Three qubits, and two modes with anisotropic and transverse coupling

With Pauli matrices X, Y, Z and untruncated oscillators a and b, in units of a's quantum,
H = Z₁ + Z₂ + Z₃ + a†a + 0.5b†b + [(0.6(X₁ + X₂ + X₃) + 0.3i(Y₁ + Y₂ + Y₃))a† + h.c.] + 0.6X₂(b + b†).
Bound the ground energy E from below, by sums of squares and by constraints on the ground state's moments.

Bounds are rounded outwards (lower ones down, upper ones up). Gaps and percentages come from the printed numbers, unless stated otherwise.

H is real and commutes with Z₁Z₂Z₃(−1)^(a†a + b†b) and the relabelling (3 → 1, 1 → 3). A Ritz state with up to 20 quanta gives E ≤ −4.74503, which is S ≈ 1.75 below the uncoupled level at −3.000. Dropping the squares A†A with A = 0.6(X₁ + X₂ + X₃) + 0.3i(Y₁ + Y₂ + Y₃) + a and 0.5A†A with A = 1.2X₂ + b leaves −2.07 + 1.36(Z₁ + Z₂ + Z₃) − 0.72(X₁X₂ + X₁X₃ + X₂X₃) − 0.18(Y₁Y₂ + Y₁Y₃ + Y₂Y₃), so E ≥ −6.3763, a gap of 0.93 S.

Any other squares A†A may be dropped too, if what remains acts on the qubits alone. Letting A combine a, a†, b, b† and qubit operators of the same symmetry gives −4.9509, closing 87% of that gap. Further terms in A, the best pair first, with the runners-up in brackets:
X₁X₃a and X₁X₃a†: −4.8573, 93% closed (in their place, the pair with Z₂a would reach about −4.8646 and that with Z₁Z₃a −4.8844).
Z₂a and Z₂a†: −4.8140, 96% closed (in their place, the pair with Z₂b would reach about −4.8147 and that with X₁Z₂X₃b −4.8194).
(i(X₁Y₂a + Y₂X₃a)) and (i(X₁Y₂a† + Y₂X₃a†)): −4.7976, 97% closed (in their place, the pair with Z₂b would reach about −4.8010 and that with X₁X₃b −4.8019).
X₁X₃b and X₁X₃b†: −4.7881, 97% closed (in their place, the pair with Z₂b would reach about −4.7897 and that with Z₁Z₂Z₃b −4.7925).
(X₁X₂b + X₂X₃b) and (X₁X₂b† + X₂X₃b†): −4.7787, 98% closed (in their place, the pair with Z₂b would reach about −4.7847 and that with Y₁Z₂Y₃b −4.7854).

Pruned and rounded, such a certificate is H = R + Σ Qᵢⱼvᵢ†vⱼ, with Q positive semidefinite and given by its lower triangle:
v = (X₁ + X₃, i(Y₁ + Y₃), X₂, iY₂, X₁Z₃ + Z₁X₃, iZ₁Y₂Z₃, a, a†, b, X₁X₃a, X₁X₃a†),
Q = [0.37; −0.015, 0.149; 0.327, −0.229, 1.334; −0.056, 0.166, −0.292, 0.194; 0.151, −0.022, 0.158, −0.041, 0.066; 0.037, −0.017, 0.056, −0.023, 0.017, 0.007; 0.332, 0.037, 0.22, 0.006, 0.131, 0.027, 0.319; −0.01, −0.263, 0.38, −0.294, 0.025, 0.027, −0.1, 0.477; 0, 0, 0.6, 0, 0, 0, 0, 0, 0.5; 0.139, 0.078, 0, 0.073, 0.048, 0.005, 0.154, −0.154, 0, 0.102; 0.139, 0.078, 0, 0.073, 0.048, 0.005, 0.154, −0.154, 0, 0.1, 0.102].
Expanding reproduces H's terms with oscillators, for example:
X₁a: 0.332 − 0.01 + 0.139 + 0.139 = 0.6
iY₁a: −0.037 − 0.263 + 0.048 − 0.048 = −0.3
X₂a: 0.22 + 0.38 = 0.6
iY₂a: −0.006 − 0.294 = −0.3
X₂b: 0.6
a†a: 0.319 + 0.477 + 0.102 + 0.102 = 1
b†b: 0.5
X₁Z₃a: −0.078 − 0.078 + 0.131 + 0.025 = 0
iX₁Y₂X₃a: −0.073 + 0.073 = 0
iY₁Y₂Y₃a: 0.005 − 0.005 = 0
What remains is R = −3.284 + 0.668(Z₁ + Z₃) + 0.416Z₂ − 0.654(X₁X₂ + X₂X₃) − 0.366(Y₁Y₂ + Y₂Y₃) − 0.344X₁X₃ − 0.43Y₁Y₃ − 0.042Z₁Z₃ − 0.316(X₁X₂Z₃ + Z₁X₂X₃) − 0.074(Y₁Y₂Z₃ + Z₁Y₂Y₃) + 0.112Z₁Z₂Z₃, whose lowest eigenvalue gives E ≥ −5.197. This short version closes 72% of the first gap.

Allowing every A that is linear in the oscillators is the same as minimizing ⟨H⟩ over moments of degree 2 with all ⟨A†A⟩ ≥ 0, and gives −4.7616. An eigenstate also has ⟨[H, O]⟩ = 0, which that optimum violates. Of the most violated cases, these four gain most, with shares from unrounded bounds:
[H, X₂a] = −0.6 + 0.3Z₂ − 0.6(X₁X₂ + X₂X₃) − 0.3i(Y₁X₂ + X₂Y₃) − X₂a + 2iY₂a − 0.6(Z₂a² − Z₂a†a) has the mean 0.022. Imposed alone, it closes 1.6% of what is left.
[H, X₁X₂X₃b] = −0.6X₁X₃ − 0.5X₁X₂X₃b + 2i(X₁X₂Y₃b + X₁Y₂X₃b + Y₁X₂X₃b) − 0.6(X₁X₂Z₃ab − X₁X₂Z₃a†b + X₁Z₂X₃ab − X₁Z₂X₃a†b + Z₁X₂X₃ab − Z₁X₂X₃a†b) has the mean −0.024. Imposed alone, it closes under 1% of what is left.
[H, Z₁X₂Z₃b] = −0.6Z₁Z₃ − 0.5Z₁X₂Z₃b + 2iZ₁Y₂Z₃b + 0.6(X₁X₂Z₃ab − X₁X₂Z₃a†b + Z₁X₂X₃ab − Z₁X₂X₃a†b − Z₁Z₂Z₃ab + Z₁Z₂Z₃a†b) − 1.2i(Y₁X₂Z₃ab + Y₁X₂Z₃a†b + Z₁X₂Y₃ab + Z₁X₂Y₃a†b) has the mean 0.033. Imposed alone, it closes under 1% of what is left.
[H, X₁X₂X₃a] = −0.6(X₁X₂ + X₁X₃ + X₂X₃) + 0.3(X₁X₂Z₃ + X₁Z₂X₃ + Z₁X₂X₃) − X₁X₂X₃a + 2i(X₁X₂Y₃a + X₁Y₂X₃a + Y₁X₂X₃a) − 0.6(X₁X₂Z₃a² − X₁X₂Z₃a†a + X₁Z₂X₃a² − X₁Z₂X₃a†a + Z₁X₂X₃a² − Z₁X₂X₃a†a) has the mean −0.024. Imposed alone, it closes under 1% of what is left.
A ground state has ⟨O†[H, O]⟩ ≥ 0 as well, since O cannot lower its energy. The cases that limit the fourth moments are
O = a²: ⟨1.2(X₁a†²a + X₂a†²a + X₃a†²a) + 0.6i(Y₁a†²a + Y₂a†²a + Y₃a†²a) + 2a†²a²⟩ ≤ 0.
O = ab: ⟨0.6(X₂a†b†a + X₁a†b†b + X₂a†b†b + X₃a†b†b) + 0.3i(Y₁a†b†b + Y₂a†b†b + Y₃a†b†b) + 1.5a†b†ab⟩ ≤ 0.
O = b²: ⟨1.2X₂b†²b + b†²b²⟩ ≤ 0.

In the table O runs over the products whose commutator fits the degree, and ⟨Oᵢ†[H, Oⱼ]⟩ is a positive matrix. A row keeps the bound from a subset of its constraints if that came out higher.
constraints | moments | lower bound | gap/S | time
degree 2: squares | 161 | −4.7616 | 0.0095 | 60 ms
and [H, O] | 161 | −4.7515 | 0.0037 | 60 ms
and O†[H, O] | 161 | −4.7513 | 0.0036 | 0.2 s
degree 4: squares alone | 723 | −4.7616 | 0.0095 | 2 s
and O†[H, O] for O = a², ab, b² | 723 | −4.7566 | 0.0066 | 1 s
and [H, O] | 723 | −4.7478 | 0.0016 | 2 s
and O†[H, O] | 723 | −4.7478* | 0.0016 | 20 s
*Proved, but the solver was too inaccurate to tell whether these constraints give more.
Squares of degree 4 alone gain nothing, as their quartic terms cannot cancel. The solver's residuals are bounded with the ground state's ‖aᵏψ‖ ≤ 2.7ᵏ and ‖bᵏψ‖ ≤ 1.2ᵏ, which follow from taking those powers for O.

With ⟨H⟩ held below the Ritz bound, the sixth row encloses these moments of the equal mixture of ground states:
moment | first row's optimum (uncertified) | proved
⟨Z₁⟩ | −0.522 | [−0.53, −0.51]
⟨Z₂⟩ | −0.344 | [−0.35, −0.32]
⟨X₁a⟩ | −1.307 | [−1.34, −1.29]
⟨iY₁a⟩ | 0.135 | [0.128, 0.133]
⟨X₂a⟩ | −1.431 | [−1.46, −1.41]
⟨iY₂a⟩ | 0.085 | [0.073, 0.080]
⟨X₂b⟩ | −1.027 | [−1.05, −1.00]
⟨a²⟩ | 2.321 | [2.30, 2.39]
⟨a†a⟩ | 2.328 | [2.29, 2.41]